Bounds from concavity in the spinless t–V model on a chain with four-rings and five sites per cell at n = 1/2

Spinless fermions move on an infinite one-dimensional lattice with sites A, B, C, D and E in each cell. Each cell's bonds, with the far end's cell offset in brackets, are of two types:
  α: A–B, B–C, A–B(1), C–B(1)
  β: A–D, C–E
Coordination numbers are 3 for A and C, 4 for B, and 1 for D and E.

  H = Σ_bonds [−t T_ij + V q_i q_j],

with T_ij = c†_i c_j + h.c. and q_i = n_i − ½. Here t = 1 and V = 2. There are n = 1/2 fermions per site, or 5/2 per cell, and e is the ground-state energy per site. What do energy bounds at other values of V prove about w = ⟨∂H/∂V⟩ per site, in any ground state at V = 2?

Bounds on e and w are rounded outwards (lower ones down, upper ones up). Gaps come from the printed numbers.

Here w = 0.8⟨q_i q_j on α bonds⟩ + 0.4⟨q_i q_j on β bonds⟩, averaged over equivalent terms. The ground state at V = 2 is a trial state at any other V, so e(V) ≤ e(2) + (V − 2)w. A lower bound at a larger V therefore limits w from below, and one at a smaller V from above.

Lower bounds come from Anderson's argument. In a symmetry-averaged state equivalent terms have equal means, so one cell of H has the same mean as any cluster operator h with the same total coefficient for each type of term. That mean is at least the lowest level of h over all particle numbers. The equivalent sites are A ~ C and D ~ E. The coefficients are optimized on the sites A0 B0 C0 D0 E0 B1, and then on A0 B0 C0 D0 E0 A1 B1 C1 D1 E1 A2 B2 C2, there with T_ij and q_i q_j allowed on further pairs, in 3 s a point. Sites are named by position, so B1 is site B of cell 1. Upper bounds are from matrix-product states of bond dimension up to 56. The gap between the two is given relative to the energy that the upper bound gains over uncorrelated sites, filled at random. These have energy 0.

At V = 2, with sites numbered from 1 as listed, the coefficients on six sites round to
  h = −4(T_12 + T_16 + T_23 + T_36)/4 − 2(T_14 + T_35)/2 + 8(q_1 q_2 + q_1 q_6 + q_2 q_3 + q_3 q_6)/4 + 4(q_1 q_4 + q_3 q_5)/2.
With 0, 1, 2, … fermions the lowest levels are about 3.00, −1.73, −4.727, −4.28, −4.727, −1.73, 3.00. The proved minimum gives e ≥ −4.7268/5 ≥ −0.946.

At V = 4, the coefficients on six sites round to
  h = −4(T_12 + T_16 + T_23 + T_36)/4 − 2(T_14 + T_35)/2 + 16(q_1 q_2 + q_1 q_6 + q_2 q_3 + q_3 q_6)/4 + 8(q_1 q_4 + q_3 q_5)/2.
The levels are about 6.00, −1.37, −7.058, −5.58, −7.058, −1.37, 6.00. The proved minimum gives e ≥ −7.0576/5 ≥ −1.412.

The table's other lower bounds, including all those on 13 sites, come from separate certificates that are not shown. Unless stated otherwise, what follows uses the better lower bound in each row.
V | lower bound, 6 sites | lower bound, 13 sites | upper bound | gap
0 | −0.648 | −0.631 | – | –
0.5 | −0.701 | −0.682 | – | –
1 | −0.769 | −0.744 | −0.729 | 2.1%
1.5 | −0.851 | −0.819 | – | –
2 | −0.946 | −0.908 | −0.856 | 6.1%
3 | −1.165 | −1.124 | – | –
4 | −1.412 | −1.373 | −1.105 | 24%
6 | −1.949 | −1.918 | – | –
8 | −2.514 | −2.490 | – | –

The chords from V = 2 are:
  to 0: w ≤ (−0.856 + 0.631)/2 ≤ −0.112
  to 0.5: w ≤ (−0.856 + 0.682)/1.5 ≤ −0.116
  to 1: w ≤ (−0.856 + 0.744) ≤ −0.112
  to 1.5: w ≤ (−0.856 + 0.819)/0.5 ≤ −0.074
  to 3: w ≥ (−1.124 + 0.856) ≥ −0.268
  to 4: w ≥ (−1.373 + 0.856)/2 ≥ −0.259
  to 6: w ≥ (−1.918 + 0.856)/4 ≥ −0.266
  to 8: w ≥ (−2.490 + 0.856)/6 ≥ −0.273
So −0.259 ≤ w ≤ −0.116, from V = 4 and 0.5. The trial state has −0.144 (uncertified). With six sites the range is −0.274 to −0.104. The short chord to 3 is not the best, and over so small a step the gap 0.052 amounts to 0.052 in w.

At V = 1 the best chords go to 2 and 0: w ≥ (−0.908 + 0.729) ≥ −0.179 and w ≤ (−0.729 + 0.631) ≤ −0.098, against −0.117 in the trial state.
At V = 4 the best chords go to 8 and 0.5: w ≥ (−2.490 + 1.105)/4 ≥ −0.347 and w ≤ (−1.105 + 0.682)/3.5 ≤ −0.120, against −0.149 in the trial state.
These two ranges overlap, so they do not prove that w changes at all. Concavity also fills in the table: e(2.5) is at least the average of −0.908 and −1.124, so at least −1.016, and at most −0.856 + 0.5 × (−0.116) ≤ −0.914.